Spin-polarized electrons in the n = 2 Landau level at ν = 2/5 with Rytova–Keldysh repulsion: bounds in the thermodynamic limit

Spin-polarized electrons are restricted to the n = 2 Landau level of the infinite plane, at filling ν = 2/5. In units of the magnetic length ℓ and e²/ℓ, the potential's Fourier transform is 2πf(q)/q with f = 1/(1 + q), the level's form factor is F(q) exp(−q²/4) with F = 1 − q² + (1/8) q⁴, and a uniform background cancels the q = 0 term. Bound e, the least energy per particle of a translation-invariant state.

Bounds are rounded outwards (lower ones down, upper ones up). Gaps come from the printed numbers.

A full level has the exchange energy −X, with X = ½∫ f F² exp(−q²/2) dq ≈ 0.24113 (rounded up), and uniform Hartree–Fock has e₀ = −νX ≈ −0.0965. Fourier components b_G of the local filling add Σ b_G² U(G)/(2ν), where U is the direct minus the exchange potential. These periodic states (the crystals are triangular), averaged over translations, bound e from above. Each shows its first shells with |b_G| > 0.002, with U at the unrounded G, and r collects the other shells and the rounding.
Stripes of wave number 1, G ≈ 1.00, 2.00, 3.00: e₀ + (5/4)·[2·0.303²·(−0.389) + 2·0.094²·(−0.326) + 2·0.062²·(−0.302) + r] ≤ −0.201, with r ≈ −0.0045.
Electron crystal, G ≈ 1.70, 2.95, 3.41: e₀ + (5/4)·[6·0.193²·(−0.326) + 6·0.048²·(−0.303) + 6·0.018²·(−0.288) + r] ≤ −0.193, with r ≈ −0.0002.
Two-electron bubbles, G ≈ 1.20, 2.09, 2.41: e₀ + (5/4)·[6·0.177²·(−0.375) + 6·0.012²·(−0.326) + 6·0.042²·(−0.323) + r] ≤ −0.203, with r ≈ −0.0118.
Three-electron bubbles, G ≈ 0.98, 1.70, 1.97: e₀ + (5/4)·[6·0.174²·(−0.388) + 6·0.019²·(−0.326) + 6·0.047²·(−0.325) + r] ≤ −0.2059, with r ≈ −0.0121.

The pair projector on relative angular momentum m has the Fourier transform 4π L_m(q²) exp(−q²/2), with Laguerre's L_m. A positive-definite interaction costs at least its Hartree energy less its self-energy, which for that projector is ν − (−1)^m per particle. Pairs with even m don't occur, so their energies can be changed freely, and the others can be lowered. So add any pair energies w_m with w_m ≤ 0 for odd m and P(q) = f F² + 2q Σ w_m L_m(q²) ≥ 0 for q ≥ 0. Then e ≥ −X − (3/5) Σ_even w_m + (7/5) Σ_odd w_m.
With w₀, …, w₆ = −0.0148, 0, −0.0088, −0.002, −0.0124, −0.0025, 0.0001, Σ w_m L_m(x) = −0.0404 + 0.0851 x − 0.1127 x²/2! + 0.0746 x³/3! − 0.0234 x⁴/4! + 0.0019 x⁵/5! + 0.0001 x⁶/6!, at x = q². An exact root count shows P ≥ 0, with local minima of 0.00030 at q ≈ 1.09, 0.0057 at q ≈ 2.65 and 0.39 at q ≈ 3.83. So e ≥ −0.24113 + (−3/5)·(−0.0359) + (7/5)·(−0.0045) ≥ −0.2259.

The table gives the best such bound, with w_m to six places, as more m are used, so its rows are separate certificates that can beat the more coarsely rounded working above. It also describes the dual optimum (uncertified): the rings where P = 0, which carry all its structure factor, and its pairs per particle in each channel, which would be 4/5 without correlations.
m ≤ | e ≥ | gap | first rings, q | pairs, m = 1, 3, … | time
0 | −0.2412 | 32% | – | – | 40 ms
2 | −0.2412 | 32% | – | – | 0.1 s
4 | −0.2412 | 32% | – | – | 60 ms
6 | −0.2256 | 18% | 1.09, 2.65, 3.92 | 0.89, 0, 0 | 0.2 s
8 | −0.2252 | 18% | 1.09, 2.62, 3.74 | 0.87, 0, 0, 1.97 | 0.3 s
12 | −0.2252 | 18% | 1.10, 2.62, 3.70 | 0.87, 0, 0, 2.03 | 0.4 s
20 | −0.2252 | 18% | 1.09, 2.61, 3.60 | 0.87, 0, 0, 2.04 | 0.6 s
32 | −0.2252 | 18% | 1.09, 2.61, 3.61 | 0.87, 0, 0, 2.04 | 1 s
So −0.2252 ≤ e ≤ −0.2059, with the lower bound from the row m ≤ 8, whose own certificate isn't printed. Gaps are shares of e₀ − (−0.2059) = 0.1094, and include the trial state's error.

Other fillings, with m ≤ 20:
ν | e ≥ | e ≤ | best state tried
1/6 | −0.2050 | −0.1922 | electron crystal
1/4 | −0.2137 | −0.1974 | two-electron bubbles
1/3 | −0.2206 | −0.2033 | two-electron bubbles
1/2 | −0.2287 | −0.2101 | three-electron bubbles